N-representability conditions beyond T1 and T2: 6 electrons in 6 orbitals of fluoroacetylene with its C1–C2 bond stretched to 3.00 Å

Fluoroacetylene (C₂HF, SMILES C#CF, with its heavy atoms numbered from the left), with its C1–C2 bond stretched from 1.19 to 3.00 Å. It lies along z. We keep 6 electrons in 6 localized RHF/cc-pVDZ orbitals, and freeze the other 16. Filled in the mean field: 1 = s(C2), 2 = πx(C1–C2), 3 = πy(C1–C2). Empty: 4 = πx*(C1–C2), 5 = πy*(C1–C2), 6 = sp(C1).

H = Σ h_pq E_pq + ½ Σ (pq|rs)(E_pq E_rs − δ_qr E_ps), where E_pq = a_p†a_q + b_p†b_q, and a and b annihilate up and down electrons. Our bounds are for this finite model, defined by these rounded integrals, with h_pq = h_qp, (pq|rs) = (qp|rs) = (rs|pq) and all others zero. All energies are in millihartree.
h11 = −2340, h22 = −1861, h33 = −1861, h44 = −1901, h55 = −1901, h66 = −2090, h16 = 1, h24 = −2, h35 = −2
(11|11) = 636, (11|22) = 253, (11|33) = 253, (11|44) = 495, (11|55) = 495, (11|66) = 235, (22|22) = 409, (22|33) = 373, (22|44) = 283, (22|55) = 266, (22|66) = 457, (33|33) = 409, (33|44) = 266, (33|55) = 283, (33|66) = 457, (44|44) = 472, (44|55) = 431, (44|66) = 267, (55|55) = 472, (55|66) = 267, (66|66) = 694
(12|12) = 19, (13|13) = 19, (14|14) = 85, (15|15) = 85, (16|16) = 7, (23|23) = 18, (24|24) = 112, (25|25) = 8, (26|26) = 29, (34|34) = 8, (35|35) = 112, (36|36) = 29, (45|45) = 20, (46|46) = 8, (56|56) = 8
(11|16) = −40, (11|24) = −135, (11|35) = −135, (22|16) = 11, (22|24) = 88, (22|35) = 75, (33|16) = 11, (33|24) = 75, (33|35) = 88, (44|16) = −25, (44|24) = −97, (44|35) = −84, (55|16) = −25, (55|24) = −84, (55|35) = −97, (66|16) = 29, (66|24) = 129, (66|35) = 129
(12|14) = −40, (12|26) = 2, (12|46) = 5, (13|15) = −40, (13|36) = 2, (13|56) = 5, (14|26) = 1, (14|46) = −8, (15|36) = 1, (15|56) = −8, (16|24) = 20, (16|35) = 20, (23|25) = 6, (23|34) = 6, (23|45) = 8, (24|35) = 96, (25|34) = 8, (25|45) = −6, (26|46) = 14, (34|45) = −6, (36|56) = 14

We want a narrow window on the energy E of the lowest singlet. What should we reach for if even the three-index conditions T1 and T2 aren't enough? The variational 2-RDM (two-electron reduced density matrix) lower bound, or bootstrap, is a semidefinite program. Its unknowns are the one- and two-body moments (expectation values), and it minimizes ⟨H⟩ under conditions that the true state meets. The moments that it finds, the minimizer, need not be those of any state. They can be taken real, and averaged over spin rotations and the changes of orbitals' signs that leave H unchanged. We start with the sum rules ⟨N⟩ = 6, ⟨E_pq N⟩ = 6⟨E_pq⟩ and ⟨S²⟩ = 0, and with ⟨O†O⟩ ≥ 0 for every O that removes two electrons (the P condition), adds two (Q) or moves one (G). Once we have added the three-index conditions, we set a target for the gap. At each step we try several further conditions, and keep the cheapest that meets the target, or else the cheapest that gains at least half as much as the best.

For orbital 1, say, n1 = E11, q1 = n1 − 1, S1 is its spin, and z1, s1 and d1 project on zero, single and double occupation. A configuration lists the number of electrons in each orbital. The upper bound comes from a trial state, here an equal mixture of the two degenerate lowest singlet eigenvectors, at −7494.488. Its main configurations, with their weights rounded down, are 211101 20.4%, 211011 20.4%, 221001 11.1%, 212001 11.1%, 210111 6.6%, 201111 6.6%. Numbers are computed in floating point unless they are called proved. Proved bounds are rounded outwards. Unproved energies and gains can be off by 1 in their last digit, as we round them so that they add up. Working uses the printed numbers, an expectation value given without working uses the unrounded moments, and a 0 may be a small number rounded.

P, Q and G give −7515.166, which leaves a gap of 20.678. We show a few of the moments, rounded, in units of 10⁻³. We mostly pick ones that differ a lot from the trial state's, or that a test below depends on.
moment | meaning | trial state | minimizer
q2 | excess electrons in πx(C1–C2) | 5 | 134
q3 | excess electrons in πy(C1–C2) | 5 | 134
z1 | s(C2) empty | 21 | 64
S1·S6 | spin correlation of s(C2) and sp(C1) | 0 | −67
S2·S5 | spin correlation of πx(C1–C2) and πy*(C1–C2) | −83 | −5
E42 | an electron from πx(C1–C2) to πx*(C1–C2) | 104 | −2
E42E53 | electrons from πx(C1–C2) to πx*(C1–C2) and from πy(C1–C2) to πy*(C1–C2) | −156 | −411
Against the trial state, the minimizer changes the terms of H that move no electrons by +99.58. Among the others, it saves most on moving two electrons from πx(C1–C2) and πy(C1–C2) to πx*(C1–C2) and πy*(C1–C2) (−48.85), then an electron from πx(C1–C2) to πx*(C1–C2) (−26.81), then an electron from πy(C1–C2) to πy*(C1–C2) (−26.81).

Erdahl's T1 condition is ⟨O†O + OO†⟩ ≥ 0 for any sum O of products of three annihilators. The three-body terms cancel. T2 is like T1, but for products of a creator followed by two annihilators. The negative eigenvalues of the whole T1 matrix, over spin orbitals, add up to −1545 in those units, with most weight on products of the orbitals 145 (10%), 234 (9%), 235 (9%) and 146 (7%). Those of T2 add up to −6096, led by 4†35 (4%), 5†24 (4%), 1†16 (3%) and 2†35 (3%).

To find the numbered tests, we scan thousands of simple inequalities at the minimizer, and pick a few that it breaks, favouring short ones with a large estimated gain. For contrast, we sometimes add one that it meets.

(1) W = S1·S6 − 2 S1·S4 vanishes unless s(C2) has an unpaired electron. If only orbital 6 has one too, W ≥ −¾, and if only 4 has, W ≥ −½. If both have, W is −¼ in the quartet and ¼ ± ½√7 in the doublets. So, rounding down, W ≥ −(9/8) s1.
⟨(9/8) s1 + S1·S6 − 2 S1·S4⟩ = (9/8)(25) + (−67) − 2(23) ≈ −85, which is impossible. The trial state gives 1.3.

(2) The spin of s(C2) can't pair fully with πx(C1–C2), πy(C1–C2) and sp(C1) at once. They have spin j ≤ 3/2, and its product with a spin ½ is at least −(j + 1)/2. So S1·(S2 + S3 + S6) ≥ −(5/4) s1.
⟨(5/4) s1 + S1·S2 + S1·S3 + S1·S6⟩ = (5/4)(25) + 1 + 1 + (−67) ≈ −34, which is impossible. The trial state gives 0.9.

T2′ extends T2 by letting each of its two squares add its own single annihilators, on any of the same orbitals, to O.
Adding all of T1, which costs 2695, leaves 9.157. Adding all of T2′ as well, which costs 30201, leaves 2.872.

Step 1. Together they give −7497.360, which leaves a gap of 2.872. We set a target of 0.3. The unit is now 10⁻⁴.
moment | meaning | trial state | minimizer
q2 | excess electrons in πx(C1–C2) | 51 | 537
S2·S4 | spin correlation of πx(C1–C2) and πx*(C1–C2) | 77 | −244
S3·S5 | spin correlation of πy(C1–C2) and πy*(C1–C2) | 77 | −244
E42 | an electron from πx(C1–C2) to πx*(C1–C2) | 1038 | 558
E53 | an electron from πy(C1–C2) to πy*(C1–C2) | 1038 | 558
Against the trial state, the minimizer changes the terms of H that move no electrons by +47.96. Among the others, it saves most on moving an electron from πx(C1–C2) to πx*(C1–C2) (−18.09), then an electron from πy(C1–C2) to πy*(C1–C2) (−18.09), then a pair from πx(C1–C2) to πx*(C1–C2) (−8.43).

(3) X = q3 + n5, the electrons in πy(C1–C2) and πy*(C1–C2) less 1, takes integer values, so X² ≥ X.
⟨X⟩ = ⟨q3 + n5⟩ = 537 + 4991 = 5528
⟨X²⟩ = ⟨1 + n5 − s3 + 2 d5 + 2 q3n5⟩ = 10000 + 4991 − 6230 + 2(578) + 2(−1784) = 6349
⟨½X(X − 1)⟩ = ½(6349) − ½(5528) = 410.5, so it holds. The trial state gives 1288.

We can ask that a few orbitals have a positive reduced density matrix, with only the electron numbers and spins that the other orbitals can complete. Its higher moments are new unknowns, shared with any other condition on those orbitals. Three-positivity is ⟨O†O⟩ ≥ 0 for every O with terms of degree one and three, with the three-body moments as new unknowns.
A condition's cost is its number of Lagrange multipliers: one for an equation or inequality, and r(r + 1)/2 for each spin block with r rows, which makes 2034 for P, Q and G. Its least eigenvalue is that of its matrix at the current minimizer, in the moments' units, with a row for each distinct product of operators. Its gain is the rise in the bound when we add it and solve again. A density matrix has a row for each allowed state. Higher moments are chosen to make the least eigenvalue as large as possible, even where kept conditions share them.
To search for good orbitals for a type and size of condition, we find its least eigenvalue on up to 20 sets, and try those where it is lowest. Other candidates may just take the orbitals of a numbered test.
condition | cost | least eigenvalue | gain
density matrix of {2,3,4} | 105 | −2.5 | 0.005
density matrix of {1,2,3,4} | 860 | −2.7 | 0.208
density matrix of {1,2,3,5} | 860 | −2.7 | 0.208
density matrix of {2,3,4,5} | 860 | −3.9 | 0.209
density matrices of all triples | 2100 | −4.1 | 0.379
three-positivity on {2,3,4,5} | 5732 | −18 | 0.038
three-positivity on {1,2,3,4,5} | 21330 | −26 | 0.878
three-positivity on {2,3,4,5,6} | 21330 | −26 | 0.524
We keep three-positivity on {1,2,3,4,5}, and the gap falls to 1.994.

Step 2.
moment | meaning | trial state | minimizer
q2 | excess electrons in πx(C1–C2) | 51 | 367
S2·S4 | spin correlation of πx(C1–C2) and πx*(C1–C2) | 77 | −185
S3·S5 | spin correlation of πy(C1–C2) and πy*(C1–C2) | 77 | −185
E42 | an electron from πx(C1–C2) to πx*(C1–C2) | 1038 | 709
E53 | an electron from πy(C1–C2) to πy*(C1–C2) | 1038 | 709

The Brillouin conditions are ⟨[H, E_pq]⟩ = 0, which holds in any eigenstate.
condition | cost | least eigenvalue | gain
Brillouin conditions | 15 | – | 0.029
density matrix of {1,2,4} | 105 | −0.21 | 0.025
density matrix of {1,2,4,6} | 860 | −0.88 | 0.630
density matrix of {1,3,5,6} | 860 | −0.88 | 0.630
density matrix of {2,3,4,5} | 860 | −1.3 | 0.215
three-positivity on {1,3,5,6} | 5732 | −3.3 | 0.113
three-positivity on {1,2,4,5,6} | 21330 | −4.1 | 0.177
three-positivity on {2,3,4,5,6} | 21330 | −5.2 | 0.090
We keep the density matrix of {1,2,4,6}, and the gap falls to 1.364.

Step 3.
moment | meaning | trial state | minimizer
q2 | excess electrons in πx(C1–C2) | 51 | 349
s6 | sp(C1) singly occupied | 9993 | 9798
S3·S5 | spin correlation of πy(C1–C2) and πy*(C1–C2) | 77 | −132
E42 | an electron from πx(C1–C2) to πx*(C1–C2) | 1038 | 715
E53 | an electron from πy(C1–C2) to πy*(C1–C2) | 1038 | 879

condition | cost | least eigenvalue | gain
density matrix of {1,3,5} | 105 | 0.13 | 0.009
density matrix of {1,3,5,6} | 860 | −0.66 | 0.489
density matrix of {2,3,4,5} | 860 | −1.3 | 0.194
density matrix of {2,3,5,6} | 860 | −0.31 | 0.058
three-positivity on {1,3,5,6} | 5732 | −5.5 | 0.182
three-positivity on {1,3,4,5,6} | 21330 | −5.5 | 0.236
three-positivity on {2,3,4,5,6} | 21330 | −5.7 | 0.109
The last addition has raised the gain of three-positivity on {1,3,5,6} from 0.113 to 0.182. We keep the density matrix of {1,3,5,6}, and the gap falls to 0.875.

Step 4.
moment | meaning | trial state | minimizer
s6 | sp(C1) singly occupied | 9993 | 9803
S2·S4 | spin correlation of πx(C1–C2) and πx*(C1–C2) | 77 | −21
S3·S5 | spin correlation of πy(C1–C2) and πy*(C1–C2) | 77 | −21
E42 | an electron from πx(C1–C2) to πx*(C1–C2) | 1038 | 863
E42E53 | electrons from πx(C1–C2) to πx*(C1–C2) and from πy(C1–C2) to πy*(C1–C2) | −1562 | −1890
Against the trial state, the minimizer changes the terms of H that move no electrons by +14.10. Among the others, it saves most on moving two electrons from πx(C1–C2) and πy(C1–C2) to πx*(C1–C2) and πy*(C1–C2) (−6.44), then an electron from πx(C1–C2) to πx*(C1–C2) (−3.26), then an electron from πy(C1–C2) to πy*(C1–C2) (−3.26).

condition | cost | least eigenvalue | gain
density matrix of {2,3,6} | 105 | 0.42 | 0.001
density matrix of {2,3,4,5} | 860 | −1.4 | 0.201
density matrix of {2,3,4,6} | 860 | −0.31 | 0.110
density matrix of {2,3,5,6} | 860 | −0.31 | 0.110
three-positivity on {1,2,4,5} | 5732 | 2.7 | 0.000
three-positivity on {1,3,4,5,6} | 21330 | 0.94 | 0.001
three-positivity on {2,3,4,5,6} | 21330 | −7.4 | 0.166
The last addition has raised the gain of the density matrix of {2,3,5,6} from 0.058 to 0.110. We keep the density matrix of {2,3,4,5}, and the gap falls to 0.674.

We stop here, at our limit of four steps.

These four additions cost 23910, and fall short of the target. Leaving out each addition in turn would lose 0.396, 0.496, 0.496 and 0.201. With our additions but without T2′, the gap would be 0.695.

For the conditions that we kept, the Lagrange multipliers write H as a constant plus terms with nonnegative expectation values (a sum-of-squares certificate, too long to print). Rounding them and the trial state, checking in exact arithmetic and rounding the result outwards proves −7495.163 ≤ E ≤ −7494.488.
Evaluating the certificate in the trial state shows where the remaining gap is, rounded so as to add up: 0.005 in P, 0.015 in Q, 0.104 in G, 0.075 in all of T1, 0.058 in all of T2′, 0.184 in three-positivity on {1,2,3,4,5}, 0.098 in the density matrix of {1,2,4,6}, 0.098 in the density matrix of {1,3,5,6} and 0.037 in the density matrix of {2,3,4,5}.